Local energies of the spin-(3/2, 1) Ising chain with a field along x

Each cell n ∈ ℤ has spins aₙ and bₙ of lengths 3/2 and 1 (ħ = 1), and

H = Σₙ [−aᶻₙbᶻₙ − bᶻₙaᶻₙ₊₁ − aˣₙ − bˣₙ].

Bound the ground-state energy per cell, e, by Barta's inequality with Jastrow functions.

Bounds are rounded outwards (lower ones down, upper ones and ⟨H⟩ up), but a fraction's decimal after ≈ is rounded to the nearest. Gaps come from the printed bounds.

No off-diagonal element in the z basis is positive. The ground state is then nonnegative, so for any ψ > 0, e is an average of the local energy Hψ/ψ per cell over configurations, and at least its minimum. For spins of length s and z component m, put ψ = φ Π √binomial(2s, s + m). A step from m to m ± 1 then contributes s ∓ m in place of a square root. A pattern lists the sites in the order a₁, b₁, a₂, … and repeats. In patterns, +, 0 and − are m = 1, 0 and −1. Single and double arrows are m = ±½ and ±3/2.

For φ = 1 the local energy is −5.5 on ⇑+, −2.5 on ⇑0, 0.5 on ⇑− and −3.5 on ↑+, and a search of all patterns finds nothing lower than −5.5.

For φ = Πₙ u^((aᶻₙ)²) v^((bᶻₙ)²), lowering aᶻₙ multiplies φ by u^(−2aᶻₙ + 1); lowering bᶻₙ, by v^(−2bᶻₙ + 1) (with the values before the move).

pattern | local energy | at u = 3/2, v = 2
⇑+ | −3 − 1.5u⁻² − v⁻¹ | −4.1667
⇑0 | −1.5u⁻² − v | −2.6667
⇑− | 3 − 1.5u⁻² − v⁻¹ | 1.8333
↑+ | −2 − v⁻¹ − 0.5u² | −3.6250
↑0 | −1 − v − 0.5u² | −4.1250

Each piece of the local energy depends on at most two consecutive spins, so a configuration is a path through overlapping words, and the lowest is a cycle. The table shows a few, including the lowest from a search of them all, the pattern ⇑+, so e ≥ −25/6 ≈ −4.1667.

For φ = Πₙ u^((aᶻₙ)²) v^(2 (aᶻₙbᶻₙ + bᶻₙaᶻₙ₊₁)) w^((bᶻₙ)²), lowering aᶻₙ multiplies φ by u^(−2aᶻₙ + 1) v^(−2bᶻₙ₋₁ − 2bᶻₙ); lowering bᶻₙ, by v^(−2aᶻₙ − 2aᶻₙ₊₁) w^(−2bᶻₙ + 1).

pattern | local energy | at u = 9/7, v = 6/5, w = 8/5
⇑+ | −3 − 1.5u⁻²v⁻⁴ − v⁻⁶w⁻¹ | −3.64691
⇑0 | −1.5u⁻² − 0.5(v⁻⁶w + v⁶w) | −3.5641
⇑− | 3 − 1.5u⁻²v⁴ − v⁶w⁻¹ | −0.7478
↑+ | −1 − v⁻⁴ − v⁻²w⁻¹ − 0.5u²v⁴ | −3.6302

With words of three spins, the search finds no cycle below the pattern ⇑+, so e ≥ −3.6470.

A matrix-product state of bond dimension 8 gives e ≤ −3.5410. Each row below optimizes one factor for every product of z components of its type and of even degree. Distances count places in the order above. The factors printed above were simplified, so a row of the same type can do better. A gap is the distance to −3.5410 as a fraction of |e| ≈ 3.5410.

products | factors | e ≥ | gap | some lowest patterns | ⟨H⟩ in ψ | time
one site | 2 | −4.118 | 16% | ⇑+, ↓0 | −1.908 | 0.01 s
pairs, distance ≤ 1 | 4 | −3.636 | 2.7% | ⇑+, ⇑0, ↑+ | −3.159 | 0.02 s
pairs, distance ≤ 2 | 6 | −3.614 | 2.1% | ⇑+, ⇑+↑+, ⇑+↑+⇑0 | −3.302 | 0.02 s
pairs, distance ≤ 3 | 8 | −3.610 | 1.9% | ⇑+, ⇑+⇑0, ⇑+↑+ | not computed | 0.09 s
degree ≤ 4, distance ≤ 1 | 8 | −3.591 | 1.4% | ⇑+, ⇑0, ↑+ | −3.298 | 0.04 s
degree ≤ 4, distance ≤ 2 | 20 | −3.555 | 0.40% | ⇑+, ↑+, ↑0 | −3.436 | 0.5 s

So local energies and that state give −3.555 ≤ e ≤ −3.5410. The lower bound comes from the optimized factors of the row “degree ≤ 4, distance ≤ 2”, by a separate certificate that is not printed. For comparison, locally translation-invariant density matrices on four spins give e ≥ −3.5426 (0.2 s), a gap of 0.0016, which is 8.8 times narrower than the 0.0140 of local energies. Altogether, with those density matrices, −3.5426 ≤ e ≤ −3.5410.